Closing an energy window from both sides: 8 electrons in 8 orbitals of the cation [OH+]=C[SiH3]

The cation CH₅OSi⁺ (SMILES [OH+]=C[SiH3]). Bond lengths in Å: O–C 1.24; C–Si 1.97; Si–H7, Si–H8 1.46. We keep 8 electrons in 8 localized RHF/def2-SVP orbitals, and freeze the other 24. Filled in the mean field: 1 = σ(C–Si), 2 = π(O–C), 3 = σ(Si–H7), 4 = σ(Si–H8). Empty: 5 = π*(O–C), 6 = σ*(C–Si), 7 = σ*(Si–H7), 8 = σ*(Si–H8).

H = Σ h_pq E_pq + ½ Σ (pq|rs)(E_pq E_rs − δ_qr E_ps), where E_pq = a_p†a_q + b_p†b_q, and a and b annihilate up and down electrons. Our bounds are for this finite model, defined by these rounded integrals, with h_pq = h_qp, (pq|rs) = (qp|rs) = (rs|pq) and all others zero. Repulsion integrals under 15 were replaced by their mean field. All energies are in millihartree.
h11 = −3309, h22 = −2869, h33 = −2775, h44 = −2775, h55 = −2692, h66 = −2388, h77 = −2163, h88 = −2163, h13 = −65, h14 = −65, h16 = −77, h17 = −7, h18 = −7, h23 = 16, h24 = −16, h25 = 101, h34 = −64, h35 = −47, h36 = 63, h37 = −84, h38 = −65, h45 = 47, h46 = 63, h47 = −65, h48 = −84, h57 = −47, h58 = 47, h67 = 86, h68 = 86, h78 = −86
(11|11) = 651, (11|22) = 338, (11|33) = 276, (11|44) = 276, (11|55) = 487, (11|66) = 423, (11|77) = 292, (11|88) = 292, (22|22) = 661, (22|33) = 167, (22|44) = 167, (22|55) = 475, (22|66) = 245, (22|77) = 178, (22|88) = 178, (33|33) = 591, (33|44) = 270, (33|55) = 208, (33|66) = 314, (33|77) = 499, (33|88) = 295, (44|44) = 591, (44|55) = 208, (44|66) = 314, (44|77) = 295, (44|88) = 499, (55|55) = 574, (55|66) = 327, (55|77) = 219, (55|88) = 219, (66|66) = 383, (66|77) = 318, (66|88) = 318, (77|77) = 470, (77|88) = 308, (88|88) = 470
(15|15) = 45, (16|16) = 84, (25|25) = 114, (36|36) = 20, (37|37) = 114, (38|38) = 16, (46|46) = 20, (47|47) = 16, (48|48) = 114, (67|67) = 23, (68|68) = 23, (78|78) = 21
(11|16) = 97, (11|17) = −18, (11|18) = −18, (11|25) = −78, (11|35) = 20, (11|36) = −31, (11|37) = 38, (11|45) = −20, (11|46) = −31, (11|48) = 38, (11|67) = −49, (11|68) = −49, (22|16) = 60, (22|17) = −16, (22|18) = −16, (22|25) = 124, (22|35) = 17, (22|45) = −17, (22|67) = −20, (22|68) = −20, (33|16) = −35, (33|17) = 28, (33|25) = −22, (33|35) = −28, (33|37) = −79, (33|47) = 32, (33|48) = 44, (33|78) = 21, (44|16) = −35, (44|18) = 28, (44|25) = −22, (44|37) = 44, (44|38) = 32, (44|45) = 28, (44|48) = −79, (44|78) = 21, (55|16) = 113, (55|17) = −25, (55|18) = −25, (55|25) = −44, (55|35) = 26, (55|36) = −21, (55|37) = 19, (55|45) = −26, (55|46) = −21, (55|48) = 19, (55|67) = −36, (55|68) = −36, (66|16) = 16, (66|25) = −43, (66|37) = 40, (66|48) = 40, (77|16) = −33, (77|17) = 22, (77|25) = −22, (77|35) = −20, (77|37) = −67, (77|47) = 21, (77|48) = 41, (88|16) = −33, (88|18) = 22, (88|25) = −22, (88|37) = 41, (88|38) = 21, (88|45) = 20, (88|48) = −67
(12|15) = −18, (15|56) = 22, (16|17) = −19, (16|18) = −19, (16|25) = −27, (36|67) = 18, (46|68) = 18

We want a narrow window on the energy E of the lowest singlet. Is the lower bound or the trial state more at fault? The variational 2-RDM (two-electron reduced density matrix) lower bound, or bootstrap, is a semidefinite program. Its unknowns are the one- and two-body moments (expectation values), and it minimizes ⟨H⟩ under conditions that the true state meets. The moments that it finds, the minimizer, need not be those of any state. They can be taken real, and averaged over spin rotations. We start with the sum rules ⟨N⟩ = 8, ⟨E_pq N⟩ = 8⟨E_pq⟩ and ⟨S²⟩ = 0, and with ⟨O†O⟩ ≥ 0 for every O that removes two electrons (the P condition), adds two (Q) or moves one (G). At each step we try further conditions, going on to larger ones, up to a limit, if none gains much. We shortlist them by their results, and from that list keep the cheapest that gains at least three quarters as much as the best. We then try some larger trial states, and take the smallest that would gain more than that condition did. As if full CI were out of reach, we allow at most 1499 coefficients.

For orbital 1, say, α1 = a1†a1, β1 = b1†b1, α1′ = 1 − α1, n1 = E11, m1 = 2 − n1, S1 is its spin, and z1, s1 and d1 project on zero, single and double occupation. A configuration lists the number of electrons in each orbital. The upper bound comes from a cheap configuration-interaction (CI) trial state, here CI in the configurations 22220000, 20222000, 22020020, 22200002, 02220200, 11221100, 02222000, 02220110 and 02220101, at −15026.737. Its main configurations, with their weights rounded down, are 22220000 96.9%, 20222000 0.93%, 22020020 0.72%, 22200002 0.72%, 02220200 0.31%, 02222000 0.20%. We start from the minimizer's likeliest configuration, and add others, now and later, in order of their gains in perturbation theory. Numbers are computed in floating point unless they are called proved. Proved bounds are rounded outwards. Unproved energies and gains can be off by 1 in their last digit, as we round them so that they add up. Working uses the printed numbers, an expectation value given without working uses the unrounded moments, and a 0 may be a small number rounded.

Step 1. P, Q and G give −15036.458, which leaves a gap of 9.721. We show a few of the moments, rounded, in units of 10⁻⁴. We mostly pick ones that differ a lot from the trial state's, or that a test below depends on.
moment | meaning | trial state | minimizer
m2 | holes in π(O–C) | 200 | 380
n5 | electrons in π*(O–C) | 241 | 435
z1 | σ(C–Si) empty | 59 | 101
S1·S5 | spin correlation of σ(C–Si) and π*(O–C) | 1 | 12
S1·S6 | spin correlation of σ(C–Si) and σ*(C–Si) | −10 | −20
E52 | an electron from π(O–C) to π*(O–C) | 0 | −699
E52² | a pair from π(O–C) to π*(O–C) | −1901 | −2427
Against the trial state, the minimizer changes the terms of H that move no electrons by +21.70. Among the others, it saves most on moving a pair from π(O–C) to π*(O–C) (−6.00), then an electron from π(O–C) to π*(O–C) (−3.90), then a pair from σ(C–Si) to σ*(C–Si) (−2.67).
With K = n5 + n6 + n7 + n8 electrons excited, ⟨K(K − 1)⟩/⟨K⟩ would be 1 for double excitations alone. It is 1.00 in the trial state and 3.17 in the minimizer, whose excitations come in larger bunches.

Erdahl's T1 condition is ⟨O†O + OO†⟩ ≥ 0 for any sum O of products of three annihilators. The three-body terms cancel. T2 is like T1, but for products of a creator followed by two annihilators. The negative eigenvalues of the whole T1 matrix, over spin orbitals, add up to −2908 in those units, with most weight on products of the orbitals 156 (6%), 125 (4%), 367 (3%) and 468 (3%). Those of T2 add up to −15088, led by 2†16 (2%), 5†16 (1%), 5†25 (1%) and 5†26 (1%).

To find the numbered tests, we scan thousands of simple inequalities at the minimizer, and pick a few that it breaks, favouring short ones with a large estimated gain.

(1) An odd number of electrons in σ*(C–Si) leaves a net spin. With Y = n6 − 1 and T = 2 S1 + S6, Y + 2Tz is odd, so its square is at least 1, and averaging over rotations gives 3Y² + 4T² ≥ 3.
⟨Y²⟩ = ⟨1 − n6 + 2 d6⟩ = 10000 − 194 + 2(67) = 9940
⟨T²⟩ = ⟨3 s1 + ¾ s6 + 4 S1·S6⟩ = 3(19) + ¾(60) + 4(−20) = 22
⟨3Y² + 4T² − 3⟩ = 3(9940) + 4(22) − 30000 = −92, which is impossible. The trial state gives 0.4.

(2) The spin of π*(O–C) can couple to σ(C–Si) only while that holds one electron, and S1·S5 is −¾ in a singlet and ¼ in a triplet. So S1·S5 ≤ ¼ s1.
⟨¼ s1 − S1·S5⟩ = ¼(19) − 12 = −7.25, which is impossible. The trial state gives 2.9. Mixing in 7.25/10.15 ≈ 71% of the trial state would repair it, so alone it can close at most that much of the gap.

Braces limit O to some orbitals. Three sets in braces give the orbitals for each of O's three factors. Doublet or quartet limits O to that spin. We can ask that a few orbitals have a positive reduced density matrix, with only the electron numbers and spins that the other orbitals can complete. Its higher moments are new unknowns, shared with any other condition on those orbitals.
A condition's cost is its number of Lagrange multipliers: one for an equation or inequality, and r(r + 1)/2 for each spin block with r rows, which makes 6304 for P, Q and G. Its least eigenvalue is that of its matrix at the current minimizer, in the moments' units, with a row for each distinct product of operators. Its gain is the rise in the bound when we add it and solve again. A density matrix has a row for each allowed state. Higher moments are chosen to make the least eigenvalue as large as possible, even where kept conditions share them.
To search for good orbitals for a type of condition, we estimate the gains of many choices, solve with up to three of the most promising, and list the best. Other candidates may just take the orbitals of a numbered test. In all we solve with 11 conditions, and list 7.
condition | cost | least eigenvalue | gain
(1) alone | 1 | – | 0.042
(2) alone | 1 | – | 0.046
density matrix of {1,5} | 15 | −3.7 | 0.046
quartet T2 on {2,5,6} | 45 | −30 | 0.357
density matrix of {2,5,6} | 105 | −3.9 | 0.437
doublet T2 on {1,6}†{1,6}{2,5} | 136 | −24 | 0.277
quartet T2 on {1,2,5,6,8}†{1,5,6}{2,5,6} | 465 | −34 | 0.887
We keep quartet T2 on {1,2,5,6,8}†{1,5,6}{2,5,6}, and the gap falls to 8.834.

We can also lower the upper bound. The trial state has 10 coefficients, one for each spin-adapted configuration, and we try some with more.
trial state | coefficients | fall in energy
the same CI with 21221000, 22200200 and 22020200 added | 13 | 1.437
the same CI with 21221000, 22200200, 22020200 and 10222100 added | 14 | 1.626
CISD (up to two electrons moved from 22220000) | 153 | 2.384
CI with at most two singly occupied orbitals | 630 | 1.837
We move to the same CI with 21221000, 22200200 and 22020200 added, at −15028.174, and the gap falls to 7.397.

Step 2. The unit is now 10⁻⁵.
moment | meaning | trial state | minimizer
z3 | σ(Si–H7) empty | 729 | 980
m3n5 | holes in σ(Si–H7) times electrons in π*(O–C) | 0 | 2147
m4n5 | holes in σ(Si–H8) times electrons in π*(O–C) | 0 | 2113
m4n8 | holes in σ(Si–H8) times electrons in σ*(Si–H8) | 2860 | 3708
E52² | a pair from π(O–C) to π*(O–C) | −20716 | −23915
⟨K(K − 1)⟩/⟨K⟩ is 2.82, against 0.97 in the trial state.

The negative eigenvalues of T1 add up to −23331, led by 156 (6%), 248 (4%), 137 (4%) and 367 (4%). Those of T2 add up to −118154, led by 2†16 (1%), 6†16 (1%), 3†48 (1%) and 5†25 (1%).

(3) This tests the amplitude for moving an electron from σ(Si–H7) to π*(O–C) with the T2 operators u = b3†a1a3, v = b1†a1a3 and w = b3†a1a5, writing (u,v) for ⟨u†v + vu†⟩.
(u,u) = ⟨α1α3β3′ + α1′α3′β3⟩ = ⟨½ m3 − z3 + ⅔ S1·S3⟩ = ½(2062) − 980 + ⅔(−31) ≈ 30
(v,v) = ⟨α1β1′α3 + α1′β1α3′⟩ = ⟨½ m1 − z1 + ⅔ S1·S3⟩ = ½(2254) − 953 + ⅔(−31) ≈ 153
(w,w) = ⟨α1β3′α5 + α1′β3α5′⟩ = ⟨½ m1 − ¼ m1m3 − ¼ m1n5 + ¼ m3n5 + ⅓ S1·S3 + ⅓ S1·S5 + ⅓ S3·S5⟩ = ½(2254) − ¼(2047) − ¼(2337) + ¼(2147) + ⅓(−31) + ⅓(69) + ⅓(−58) ≈ 561
(u,v) = ⟨−b3†b1 + b3†b1α1′ + b3†b1α3′⟩ = ⟨−½ E31 + ½ m3E31 + ½ E31m1⟩ = −½(312) + ½(90) + ½(63) = −79.5
(u,w) = ⟨−a5†a3α1′ + a5†a3β3′⟩ = ⟨½ E53m3 − ⅙ E53m1 − ⅙ E51E13⟩ = ½(−45) − ⅙(774) − ⅙(404) ≈ −219
(v,w) = ⟨−a5†b1†b3a3⟩ = ⟨−½ E13E53⟩ = −½(−10) = 5
For O = 4u + v + w, (O,O) = 16(30) + 153 + 561 + 8(−79.5) + 8(−219) + 2(5) = −1184, which is impossible. The trial state gives 491. So alone it can close at most 1184/1675 ≈ 71% of the gap.

(4) This tests the amplitude for moving a pair from σ(Si–H7) to σ(Si–H8) with the T1 operators u = a4b4a8, v = a3b3a8 and w = a4b5a8.
(u,u) = ⟨α4β4α8 + α4′β4′α8′⟩ = ⟨½ n8 + z4 − ½ m4n8⟩ = ½(1904) + 974 − ½(3708) = 72
(v,v) = ⟨α3β3α8 + α3′β3′α8′⟩ = ⟨½ n8 + z3 − ½ m3n8⟩ = ½(1904) + 980 − ½(1664) = 1100
(w,w) = ⟨α4β5α8 + α4′β5′α8′⟩ = ⟨½ m4 − ¼ m4n5 − ¼ m4n8 + ¼ n5n8 − ⅓ S4·S5 + ⅓ S4·S8 − ⅓ S5·S8⟩ = ½(2061) − ¼(2113) − ¼(3708) + ¼(2069) − ⅓(−71) + ⅓(1) − ⅓(−34) ≈ 128
(u,v) = ⟨a4†b4†b3a3⟩ = ⟨½ E43²⟩ = ½(727) = 363.5
(u,w) = ⟨−b5†b4α4′ + b5†b4α8⟩ = ⟨−½ E54m4 + ⅓ E54n8 + ⅙ E84E58⟩ = −½(45) + ⅓(−103) + ⅙(11) = −55
(v,w) = ⟨a4†b5†b3a3⟩ = ⟨½ E43E53⟩ = ½(−26) = −13
For O = 4u − v + w, (O,O) = 16(72) + 1100 + 128 − 8(363.5) + 8(−55) − 2(−13) = −942, which is impossible. The trial state gives 1823. So alone it can close at most 942/2765 ≈ 34% of the gap.

We solve with 12 conditions, and list 8.
condition | cost | least eigenvalue | gain
(4) alone | 1 | – | 0.039
(3) alone | 1 | – | 0.037
density matrix of {2,5,6} | 105 | −3.8 | 0.051
quartet T2 on {1,6,7,8} | 300 | −265 | 0.435
T1 on {1,6}{3,4}{1,7,8} | 308 | −284 | 0.324
(3) for every choice of orbitals | 336 | – | 0.037
T1 on {1,3,5,6,7} | 875 | −366 | 0.662
doublet T2 on {1,6,7}†{3,6,7}{1,3,6,7} | 1035 | −417 | 0.316
We keep T1 on {1,3,5,6,7}, and the gap falls to 6.735.

trial state | coefficients | fall in energy
the same CI with 20022020 and 20202002 added | 15 | 0.393
CI with no singly occupied orbital (DOCI) | 70 | −2.646
CI with a fixed number of electrons in each group of orbitals (2 in {1,6}, 2 in {2,5}, 2 in {3,7}, 2 in {4,8}) | 150 | −1.875
CISD (up to two electrons moved from 22220000) | 153 | 0.947
We move to CISD (up to two electrons moved from 22220000), at −15029.121, and the gap falls to 5.788.

Step 3. The unit is now 10⁻⁴.
moment | meaning | trial state | minimizer
m3m4 | holes in σ(Si–H7) times holes in σ(Si–H8) | 1 | 169
m3n5 | holes in σ(Si–H7) times electrons in π*(O–C) | 1 | 199
m4n5 | holes in σ(Si–H8) times electrons in π*(O–C) | 1 | 199
m4n8 | holes in σ(Si–H8) times electrons in σ*(Si–H8) | 297 | 372
E52² | a pair from π(O–C) to π*(O–C) | −2087 | −2373
Against the trial state, the minimizer changes the terms of H that move no electrons by +14.75. Among the others, it saves most on moving a pair from π(O–C) to π*(O–C) (−3.26), then a pair from σ(Si–H8) to σ*(Si–H8) (−2.03), then a pair from σ(Si–H7) to σ*(Si–H7) (−1.79).
⟨K(K − 1)⟩/⟨K⟩ is 2.52, against 0.97 in the trial state.

The negative eigenvalues of T1 add up to −1752, led by 156 (6%), 148 (4%), 237 (4%) and 378 (4%). Those of T2 add up to −9023, led by 5†48 (1%), 4†37 (1%), 5†25 (1%) and 3†48 (1%).

(5) This tests the amplitude for moving a pair from σ(Si–H7) to σ(Si–H8) with the T1 operators u = a4b4a8 and v = a3b3a8.
(u,u) = ⟨α4β4α8 + α4′β4′α8′⟩ = ⟨½ n8 + z4 − ½ m4n8⟩ = ½(192) + 97 − ½(372) = 7
(v,v) = ⟨α3β3α8 + α3′β3′α8′⟩ = ⟨½ n8 + z3 − ½ m3n8⟩ = ½(192) + 95 − ½(160) = 111
(u,v) = ⟨a4†b4†b3a3⟩ = ⟨½ E43²⟩ = ½(74) = 37
For O = 4u − v, (O,O) = 16(7) + 111 − 8(37) = −73, which is impossible. The trial state gives 114. So alone it can close at most 73/187 ≈ 39% of the gap.

(6) This tests the amplitude for moving a pair from σ(Si–H7) to σ(Si–H8) with the T2 operators u = b3†a4a8, v = b3†a3a8 and w = b4†a3a8.
(u,u) = ⟨β3′α4α8 + β3α4′α8′⟩ = ⟨½ m4 − ¼ m3m4 + ¼ m3n8 − ¼ m4n8 + ⅓ S3·S4 + ⅓ S3·S8 + ⅓ S4·S8⟩ = ½(209) − ¼(169) + ¼(160) − ¼(372) + ⅓(1) + ⅓(0) + ⅓(0) ≈ 9.6
(v,v) = ⟨α3β3′α8 + α3′β3α8′⟩ = ⟨½ m3 − z3 + ⅔ S3·S8⟩ = ½(205) − 95 + ⅔(0) = 7.5
(w,w) = ⟨α3β4′α8 + α3′β4α8′⟩ = ⟨½ m3 − ¼ m3m4 − ¼ m3n8 + ¼ m4n8 + ⅓ S3·S4 + ⅓ S3·S8 + ⅓ S4·S8⟩ = ½(205) − ¼(169) − ¼(160) + ¼(372) + ⅓(1) + ⅓(0) + ⅓(0) ≈ 114
(u,v) = ⟨−a4†a3 + a4†a3β3′ + a4†a3α8⟩ = ⟨−½ E43 + ½ E43m3 + ⅙ E43n8 − ⅙ E83E48⟩ = −½(30) + ½(6) + ⅙(19) − ⅙(−8) = −7.5
(u,w) = ⟨−a4†b4†b3a3⟩ = ⟨−½ E43²⟩ = −½(74) = −37
(v,w) = ⟨b4†b3α3′ − b4†b3α8⟩ = ⟨½ E43m3 − ⅓ E43n8 − ⅙ E83E48⟩ = ½(6) − ⅓(19) − ⅙(−8) = −2
For O = 3u + 2v + w, (O,O) = 9(9.6) + 4(7.5) + 114 + 12(−7.5) + 6(−37) + 4(−2) ≈ −90, which is impossible. The trial state gives 99. So alone it can close at most 90/189 ≈ 48% of the gap.

We solve with 13 conditions, and list 9.
condition | cost | least eigenvalue | gain
(6) alone | 1 | – | 0.019
(5) alone | 1 | – | 0.025
density matrix of {3,4,8} | 105 | −2.9 | 0.253
T1 on {3,4,6,8} | 220 | −12 | 0.242
quartet T2 on {1,6,7,8} | 300 | −20 | 0.235
T2 on {3,4,8} | 423 | −26 | 0.086
T1 on {1,4}{4,5,8}{1,4,6,8} | 423 | −21 | 0.298
doublet T2 on {1,4,6,8}†{4,8}{1,4,5,8} | 1176 | −36 | 0.185
quartet T2 on {1,3,4,6,8}†{1,5,6,8}{4,5,6,8} | 1275 | −19 | 0.514
We keep quartet T2 on {1,3,4,6,8}†{1,5,6,8}{4,5,6,8}, and the gap falls to 5.274.

trial state | coefficients | fall in energy
the same CI with 10222100, 20022020, 20202002, 22000022, 00222200, 02020220, 02200202 and 01221200 added | 161 | 1.146
multireference CISD (up to two electrons moved from 22220000 or 20222000) | 261 | 0.930
multireference CISD (up to two electrons moved from 22220000, 20222000 or 22020020) | 366 | 1.294
CISDTQ (up to four electrons moved from 22220000) | 1195 | 1.648
We move to the same CI with 10222100, 20022020, 20202002, 22000022, 00222200, 02020220, 02200202 and 01221200 added, at −15030.267, and the gap falls to 4.128.

Step 4.
moment | meaning | trial state | minimizer
m2n5 | holes in π(O–C) times electrons in π*(O–C) | 542 | 651
m3n5 | holes in σ(Si–H7) times electrons in π*(O–C) | 5 | 191
n5n7 | electrons in π*(O–C) times electrons in σ*(Si–H7) | 4 | 185
E51² | a pair from σ(C–Si) to π*(O–C) | −872 | −1003
E52² | a pair from π(O–C) to π*(O–C) | −2203 | −2359
⟨K(K − 1)⟩/⟨K⟩ is 2.39, against 1.01 in the trial state.

The negative eigenvalues of T1 add up to −1390, led by 237 (7%), 156 (6%), 347 (4%) and 125 (4%). Those of T2 add up to −7117, led by 5†37 (2%), 5†25 (2%), 4†37 (2%) and 2†16 (1%).

(7) This tests the amplitude for moving a pair from σ(C–Si) to π*(O–C) with the T1 operators u = a2a5b5, v = a2b3a5 and w = a1b1a2.
(u,u) = ⟨α2α5β5 + α2′α5′β5′⟩ = ⟨½ m2 + d5 − ½ m2n5⟩ = 23
(v,v) = ⟨α2β3α5 + α2′β3′α5′⟩ = ⟨½ n5 + ¼ m2m3 − ¼ m2n5 − ¼ m3n5 − ⅓ S2·S3 + ⅓ S2·S5 − ⅓ S3·S5⟩ = 24
(w,w) = ⟨α1β1α2 + α1′β1′α2′⟩ = ⟨1 − m1 − ½ m2 + z1 + ½ m1m2⟩ = 9737
(u,v) = ⟨b5†b3α2′ − b5†b3α5⟩ = ⟨−½ E53n5 + ⅓ E53m2 − ⅙ E52E23⟩ = 11
(u,w) = ⟨a5†b5†b1a1⟩ = ⟨½ E51²⟩ = −502
(v,w) = ⟨−a5†b3†b1a1⟩ = ⟨−½ E31E51⟩ = −4
For O = 18u − 6v + w, (O,O) = 324(23) + 36(24) + 9737 − 216(11) + 36(−502) − 12(−4) = −2347, which is impossible. The trial state gives 1405.

We solve with 11 conditions, and list 7.
condition | cost | least eigenvalue | gain
(7) with any coefficients | 6 | −6.5 | 0.031
T1 on {2}{1,5}{1,3,5} | 42 | −7.9 | 0.038
density matrix of {3,4,7} | 105 | −3.0 | 0.239
T1 on {1,4}{4,5,8}{1,4,6,8} | 423 | −5.3 | 0.053
doublet T2 on {3,4,5,7}†{3,7}{3,4,7} | 528 | −27 | 0.118
quartet T2 on {2,3,4,6,7,8}†{3,5,7,8}{4,5,7,8} | 1830 | −17 | 0.304
T1 on {3,6,8}{1,3,4,6}{1,3,4,7,8} | 1901 | −14 | 0.405
We keep quartet T2 on {2,3,4,6,7,8}†{3,5,7,8}{4,5,7,8}, and the gap falls to 3.824.

trial state | coefficients | fall in energy
the same CI with 02022020, 02202002, 20212100, 20122100, 21021020, 21201002, 11021120 and 11201102 added | 171 | 0.277
multireference CISD (up to two electrons moved from 22220000, 20222000 or 22020020) | 366 | 0.148
CISDT (up to three electrons moved from 22220000) | 569 | −0.633
CISDTQ (up to four electrons moved from 22220000) | 1195 | 0.502
We move to CISDTQ (up to four electrons moved from 22220000), at −15030.769, and the gap falls to 3.322.

We stop here, at our limit of four steps.

T2′ extends T2 by letting each of its two squares add its own single annihilators, on any of the same orbitals, to O.
These four additions cost 4445. Leaving out each addition in turn would lose 0.468, 0.639, 0.431 and 0.304. For comparison, with the last trial state, P, Q and G would leave 1.554 with all of T1 at a cost of 15792, or 0.073 with all of T2′ at a cost of 164856.

For the conditions that we kept, the Lagrange multipliers write H as a constant plus terms with nonnegative expectation values (a sum-of-squares certificate, too long to print). Rounding them and the trial state, checking in exact arithmetic and rounding the result outwards proves −15034.092 ≤ E ≤ −15030.768.
Evaluating the certificate in the trial state shows where the remaining gap is, rounded so as to add up: 0.211 in P, 0.386 in Q, 1.460 in G, 0.126 in quartet T2 on {1,2,5,6,8}†{1,5,6}{2,5,6}, 0.468 in T1 on {1,3,5,6,7}, 0.394 in quartet T2 on {1,3,4,6,8}†{1,5,6,8}{4,5,6,8} and 0.277 in quartet T2 on {2,3,4,6,7,8}†{3,5,7,8}{4,5,7,8}. Full CI, which is affordable here, gives −15030.792, so 0.023 of the gap is the trial state's own error.